Two-electron density-matrix bounds for HSiC, (5e, 5o)

The model geometry is linear, with these bond lengths in Å: Si–C 1.70; Si–H 1.46. H is the Coulomb Hamiltonian of 5 electrons in the 5 natural orbitals of a ²B₂ CASSCF/cc-pVDZ solution, with 8 inner orbitals (6 a₁, 1 b₁, 1 b₂) kept full. This finite model is defined by its integrals in double precision, and its lower bounds say nothing about the continuum.

Orbitals (C2v labels; main atomic weights):
1 (a₁): σ on C; C 2s 70%, C 2p 26%
2 (b₁): π(Si–C); Si 3p 53%, C 2p 46%
3 (b₂): π(Si–C); Si 3p 54%, C 2p 45%
4 (b₁): π*(Si–C); C 2p 54%, Si 3p 46%
5 (b₂): π*(Si–C); C 2p 54%, Si 3p 44%

The determinant Φ with occupations |22100⟩ and unpaired spins up lies at −327.1278 hartree. E is H's lowest doublet eigenvalue, in millihartree (mEh) from there, and −E will be called the correlation energy. How closely does each positivity condition bound E, and what does it forbid?

Energy bounds are rounded outwards (lower ones down, upper ones up). The gaps and percentages that follow come from the printed numbers, and are rounded down where marked ≥.

⟨H⟩ is linear in the one- and two-electron density matrices (the moments), so its minimum under conditions that every state obeys is a lower bound, here certified in interval arithmetic. The minimizing moments are called the optimum. With annihilators a, occupations n = a†a and their total N, ⟨B†B⟩ ≥ 0 for any linear combination B of monomials aa (D), a†a† (Q) or a†a (G). For aaa (T1) or a†aa (T2), the three-electron terms cancel in ⟨B†B + BB†⟩ ≥ 0. With S_z = S = 1/2, the sum rules are ⟨X(N↑ − 3)⟩ = ⟨X(N↓ − 2)⟩ = ⟨XS₊⟩ = 0 for X = 1 or a†a. They fix 3 ↑↑, 6 ↑↓ and 1 ↓↓ electron pairs, and 1, 6 and 3 hole pairs. The 153 distinct moments fill blocks of these sizes.
operators | A₁ | A₂ | B₁ | B₂
D, Q, ΔS_z = 0 | 9 | 8 | 4 | 4
D, Q, ΔS_z = ±1 | 2 | 4 | 2 | 2
G, ΔS_z = 0 | 18 | 16 | 8 | 8
G, ΔS_z = ±1 | 9 | 8 | 4 | 4
T1, ΔS_z = ±1/2 | 10 | 12 | 14 | 14
T1, ΔS_z = ±3/2 | 2 | 4 | 2 | 2
T2, ΔS_z = ±1/2 | 35 | 36 | 52 | 52
T2, ΔS_z = ±3/2 | 10 | 12 | 14 | 14

H couples Φ by V = 116 mEh to a function with occupations |20120⟩ that lies Δ = 456 above it, so those two alone reach about Δ/2 − √(V² + Δ²/4) = −28. Full CI (20 ²B₂ functions) gives a state Ψ with the leading weights |22100⟩ 0.919, |20120⟩ 0.035, |21011⟩ 0.023, |02102⟩ 0.0090, |02201⟩ 0.0074, |02120⟩ 0.0039 and occupations 1.956, 1.902, 0.984, 0.106, 0.052. Another doublet lies only about 4.8 mEh higher, so an optimum may resemble a mixture of states more than Ψ. Ψ proves E ≤ −57.915 and is numerically exact, so a lower bound's gap to that is its own slack. Among cheaper upper bounds, CISD (12 functions) gives −55.6 and CISDT (18 functions) gives −56.94, with excitations counted by orbital occupations.

In the ladder, Pauli caps each spin orbital at one electron. An eigenvalue is the least value of a condition's mean square over B with coefficients of norm 1, and the last column has those below −10⁻⁵ of the next two conditions, at each optimum.
conditions | E ≥ | gap | gap over −E | seconds | eigenvalues
D | −694 | 636.085 | 1098% | 0.03 | Q −1.5, G −3.8
D+Pauli | −572 | 514.085 | 888% | 0.04 | Q −1.0, G −2.5
DQ | −232.9 | 174.985 | 302% | 0.05 | G −0.65, T1 −0.36
DG | −79.2 | 21.285 | 37% | 0.08 | Q −0.044, T1 −0.045
DQG | −66.91 | 8.995 | 16% | 0.1 | T1 −0.027, T2 −0.034
DQG+T1 | −60.31 | 2.395 | 4.1% | 0.2 | T2 −0.0072
DQG+T2 | −58.194 | 0.279 | 0.48% | 0.3 | T1 −0.00097
DQG+T1+T2 | −58.141 | 0.226 | 0.39% | 0.4 | –

D alone lets orbital 1 [σ on C] hold 2.50 electrons, and Pauli closes 19% of the D gap.

The D+Pauli optimum violates Q, for example on orbital 1 [σ on C]. For B = a†₁↑a†₁↓, B†B = (1−n₁↑)(1−n₁↓) = 1 − n₁↑ − n₁↓ + n₁↑n₁↓ has the mean 0.022 in Ψ, but −1.000 in that optimum. In all, Q closes 66% of the D+Pauli gap. Imposing this inequality alone gives E ≥ −411, or 47% of the gain from Q.

The DQ optimum violates G, for example on orbitals 2, 3 [π(Si–C)] and 4, 5 [π*(Si–C)]. Take B₁ = a†₄↑a₃↓ and B₂ = a†₂↑a₅↓.
rounded mean of | Ψ | DQ
B₁†B₁ = n₃↓(1−n₄↑) = n₃↓ − n₃↓n₄↑ | 0.008 | 0.552
B₂†B₂ = (1−n₂↑)n₅↓ = n₅↓ − n₂↑n₅↓ | 0.001 | 0.081
B₁†B₂ = a†₃↓a₄↑a†₂↑a₅↓ = −a†₂↑a†₃↓a₅↓a₄↑ | 0.000 | −0.295
In the last column the cross term's size exceeds the Cauchy–Schwarz limit √(0.552×0.081) = 0.211. For B = B₁ + 2B₂, ⟨B†B⟩ = 0.552 + 4×0.081 − 4×0.295 = −0.304, against 0.012 in Ψ. In all, G closes 95% of the DQ gap. Imposing this 2×2 block alone gives E ≥ −231.4, or 0.9% of the gain from G. All of G on these 4 orbitals gives E ≥ −85.8, or 89% of that gain.

The DG optimum violates Q, for example on orbitals 1 [σ on C] and 5 [π*(Si–C)]. For B = a†₁↑a†₅↑, B†B = (1−n₁↑)(1−n₅↑) = 1 − n₁↑ − n₅↑ + n₁↑n₅↑ has the mean 0.004 in Ψ, but −0.008 in that optimum. In all, Q closes 58% of the DG gap. Imposing this inequality alone gives E ≥ −78.9, or 2.4% of the gain from Q. All of Q on these 2 orbitals gives E ≥ −78.9, or 2.4% of that gain.

The DQG optimum violates T1, for example on orbitals 1 [σ on C], 3 [π(Si–C)] and 5 [π*(Si–C)]. For B = a₅↑a₃↓a₁↓ (braces are anticommutators), {B†, B} = n₁↓n₃↓n₅↑ + (1−n₁↓)(1−n₃↓)(1−n₅↑) = 1 − n₁↓ − n₃↓ − n₅↑ + n₁↓n₃↓ + n₁↓n₅↑ + n₃↓n₅↑ has the mean 0.004 in Ψ, but −0.015 in that optimum. In all, T1 closes 73% of the DQG gap. Imposing this inequality alone gives E ≥ −66.57, or 5.2% of the gain from T1. All of T1 on these 3 orbitals gives E ≥ −65.47, or 22% of that gain.

The DQG optimum violates T2, for example on orbitals 2, 3 [π(Si–C)] and 4, 5 [π*(Si–C)]. Take B₁ = a†₃↑a₂↓a₂↑ and B₂ = a†₅↑a₄↑a₂↓.
rounded mean of | Ψ | DQG
{B₁†, B₁} = n₂↑n₂↓(1−n₃↑) + (1−n₂↑)(1−n₂↓)n₃↑ = n₃↑ + n₂↑n₂↓ − n₂↑n₃↑ − n₂↓n₃↑ | 0.037 | 0.050
{B₂†, B₂} = n₂↓n₄↑(1−n₅↑) + (1−n₂↓)(1−n₄↑)n₅↑ | 0.019 | −0.003
{B₁†, B₂} = −[n₂↓ + (1−n₂↓)]a†₂↑a†₅↑a₄↑a₃↑ = −a†₂↑a†₅↑a₄↑a₃↑ | −0.022 | −0.036
The last column's −0.003 for B₂ is already impossible, and the cross term makes it worse. For B = B₁ + 2B₂, ⟨B†B + BB†⟩ = 0.050 − 4×0.003 − 4×0.036 = −0.106, against 0.025 in Ψ. In all, T2 closes 97% of the DQG gap. Imposing this 2×2 block alone gives E ≥ −66.53, or 4.4% of the gain from T2. All of T2 on these 4 orbitals gives E ≥ −61.77, or 59% of that gain.

The DQG+T1 optimum violates T2, for example on orbitals 2, 3 [π(Si–C)] and 4, 5 [π*(Si–C)]. Take B₁ = a†₄↓a₃↑a₂↑ and B₂ = a†₄↓a₅↑a₄↑.
rounded mean of | Ψ | DQG+T1
{B₁†, B₁} = n₂↑n₃↑(1−n₄↓) + (1−n₂↑)(1−n₃↑)n₄↓ = n₄↓ + n₂↑n₃↑ − n₂↑n₄↓ − n₃↑n₄↓ | 0.936 | 0.931
{B₂†, B₂} = n₄↑(1−n₄↓)n₅↑ + (1−n₄↑)n₄↓(1−n₅↑) | 0.008 | 0.003
{B₁†, B₂} = [(1−n₄↓) + n₄↓]a†₂↑a†₃↑a₅↑a₄↑ = a†₂↑a†₃↑a₅↑a₄↑ | 0.087 | 0.086
For B = B₁ − 8B₂, the last column gives ⟨B†B + BB†⟩ = 0.931 + 64×0.003 − 16×0.086 = −0.253, against 0.056 in Ψ. In all, T2 closes 91% of the DQG+T1 gap. Imposing this 2×2 block alone gives E ≥ −60.12, or 8.8% of the gain from T2. All of T2 on these 4 orbitals gives E ≥ −59.588, or 33% of that gain.

The optima's moments, here and above, are uncertified. In this selection, n with no arrow counts both spins, and S is an orbital's spin.
rounded mean of | Ψ | DQG+T1+T2 | DQG+T1 | DQG | DQ
n₁ | 1.956 | 1.955 | 1.947 | 1.910 | 1.399
n₂ | 1.902 | 1.851 | 1.650 | 1.577 | 1.421
n₃ | 0.984 | 1.032 | 1.232 | 1.310 | 1.421
n₄ | 0.106 | 0.105 | 0.099 | 0.115 | 0.391
n₅ | 0.052 | 0.057 | 0.072 | 0.088 | 0.368
a†₄↑a†₄↓a₂↓a₂↑ | −0.183 | −0.173 | −0.138 | −0.142 | −0.291
a†₅↑a†₅↓a₁↓a₁↑ | −0.095 | −0.095 | −0.098 | −0.108 | −0.101
a†₄↑a†₄↓a₁↓a₁↑ | −0.060 | −0.062 | −0.077 | −0.088 | −0.093
S₂·S₄ | −0.016 | −0.015 | −0.011 | −0.004 | 0.012
S₄·S₅ | −0.005 | −0.005 | −0.007 | −0.005 | 0.009

So −58.141 ≤ E ≤ −57.915. CISD provably holds at least 55.6/66.91 ≥ 83.0% of the correlation energy by DQG, and 55.6/58.141 ≥ 95.6% by DQG+T1+T2.